Borromean windows of AABB and its parts, in Yukawa wells

Particles move in the three-dimensional continuum at zero total momentum, with H = Σkᵢpᵢ² + gΣxᵢⱼ v(rᵢⱼ), p = −i∇ and v(r) = −exp(−r)/r. Here k = ħ²/2m is 1 for A and 1/3 for B, and x is 0 for AA, 1 for AB and 0.4 for BB. Like particles are bosons. For AAB, ABB and AABB, numbered as written, bound the critical g above which H has negative spectrum. Which can be bound while none of their parts is?

Bounds are rounded outwards (lower ones down, upper ones up), which can only narrow a proved window. The table's ratios come from the printed bounds, and are also rounded outwards.

Counting nodes at zero energy shows that p² + gv first binds at g₀ ∈ [1.6798, 1.6799]. So a pair binds at g₀(kᵢ + kⱼ)/x, which is in [2.239, 2.240] for AB and [2.799, 2.800] for BB.
If the kinetic energy T is at least Σaᵢⱼpᵢⱼ², with each pᵢⱼ conjugate to rᵢⱼ, then H ≥ 0 for g ≤ g₀ min(a/x). The naive shares (kᵢ + kⱼ)/(number of bodies − 1) drop each pair's overall motion, and Hall and Post's (kᵢ + kⱼ)(mᵢ + mⱼ)/Σm do not. Better still, take a simplex with squared edges Dᵢⱼ, put (Dⱼₗ − Dᵢₗ)/2Dᵢⱼ of each spectator's pₗ into pᵢⱼ, match T whenever pᵢ = −pⱼ and the rest vanish, and tune D until a is nearly proportional to x. Shares and their equations are exact rationals, used unrounded, and decimals of a/x are rounded down. In the other direction, a trial state has negative energy above g = ⟨T⟩/⟨−Σxv⟩.

AAB. For AB, the naive a/x = 2/3 gives 1.119, and Hall and Post's 16/15 gives 1.791. Edges D₁₂ = 61 and D₁₃ = 35 give p₁₂ = (p₁ − p₂)/2 and p₁₃ = (p₁ − p₃)/2 − (13/35)p₂. Matching needs
a₁₂ + 1.5188 a₁₃ ≈ 2
(1/4) a₁₂ + 1.0165 a₁₃ ≈ 1.333
so T ≈ 0.01260 p₁₂² + 1.309 (p₁₃² + p₂₃²). Now a/x ≥ 1.308, and nothing binds up to 2.197. A Gaussian with ⟨r²⟩ ≈ (7.07, 4.05) has ⟨T⟩ ≤ 1.459 and ⟨Σxv⟩ ≤ −0.4102, so its energy is negative from g = 3.557.

ABB. For AB and BB, the naive a/x = (2/3, 5/6) gives 1.119, and Hall and Post's (16/21, 10/7) gives 1.279. Edges D₁₂ = 21 and D₂₃ = 17 give p₁₂ = (p₁ − p₂)/2 − (2/21)p₃ and p₂₃ = (p₂ − p₃)/2. Matching needs
1.3543 a₁₂ + (1/4) a₂₃ ≈ 1.333
0.3277 a₁₂ + a₂₃ ≈ 0.6667
so T ≈ 0.9169 (p₁₂² + p₁₃²) + 0.3662 p₂₃². Now a/x ≥ (0.9169, 0.9155), and nothing binds up to 1.537. A Gaussian with ⟨r²⟩ ≈ (4.21, 3.45) has ⟨T⟩ ≤ 1.220 and ⟨Σxv⟩ ≤ −0.4907, so its energy is negative from g = 2.487.

AABB. For AB and BB, the naive a/x = (4/9, 5/9) gives 0.746, and Hall and Post's (2/3, 5/4) gives 1.119. Edges D₁₂ = 95, D₁₃ = 61 and D₃₄ = 39 give p₁₂ = (p₁ − p₂)/2, p₁₃ = (p₁ − p₃)/2 − (17/61)p₂ − (11/61)p₄ and p₃₄ = (p₃ − p₄)/2. Matching needs
a₁₂ + 2.4254 a₁₃ ≈ 2
(1/4) a₁₂ + 1.5215 a₁₃ + (1/4) a₃₄ ≈ 1.333
0.4088 a₁₃ + a₃₄ ≈ 0.6667
so T ≈ 0.01102 p₁₂² + 0.8201 (p₁₃² + p₁₄² + p₂₃² + p₂₄²) + 0.3315 p₃₄². Now a/x ≥ (0.8200, 0.8286), and nothing binds up to 1.377. A Gaussian with ⟨r²⟩ ≈ (6.62, 4.27, 2.81) has ⟨T⟩ ≤ 1.998 and ⟨Σxv⟩ ≤ −0.8943, so its energy is negative from g = 2.235.

Sums of correlated Gaussians (their number and time in brackets) give upper bounds. A cluster also has negative spectrum once any part of it does, which gives the better upper bound 2.240 for AAB (from AB). The last column is the critical g relative to the g at which one of the cluster's pairs first binds, so it is at most 1.
cluster | critical g ≥ | ≤, small basis | ≤, large basis | ratio
AAB | 2.197 | 2.251 (8, 0.1 s) | 2.244 (32, 0.9 s) | [0.980, 1.000]
ABB | 1.537 | 1.897 (8, 0.1 s) | 1.872 (32, 1.1 s) | [0.686, 0.837]
AABB | 1.377 | 1.746 (10, 0.5 s) | 1.730 (48, 10 s) | [0.614, 0.773]
For AAB no window below the pair's 2.239 is proved. ABB is bound with no bound part for 1.872 < g ≤ 2.239. AABB has negative spectrum before any pair does, but ABB is only excluded up to 1.537, so which of them binds first is undecided.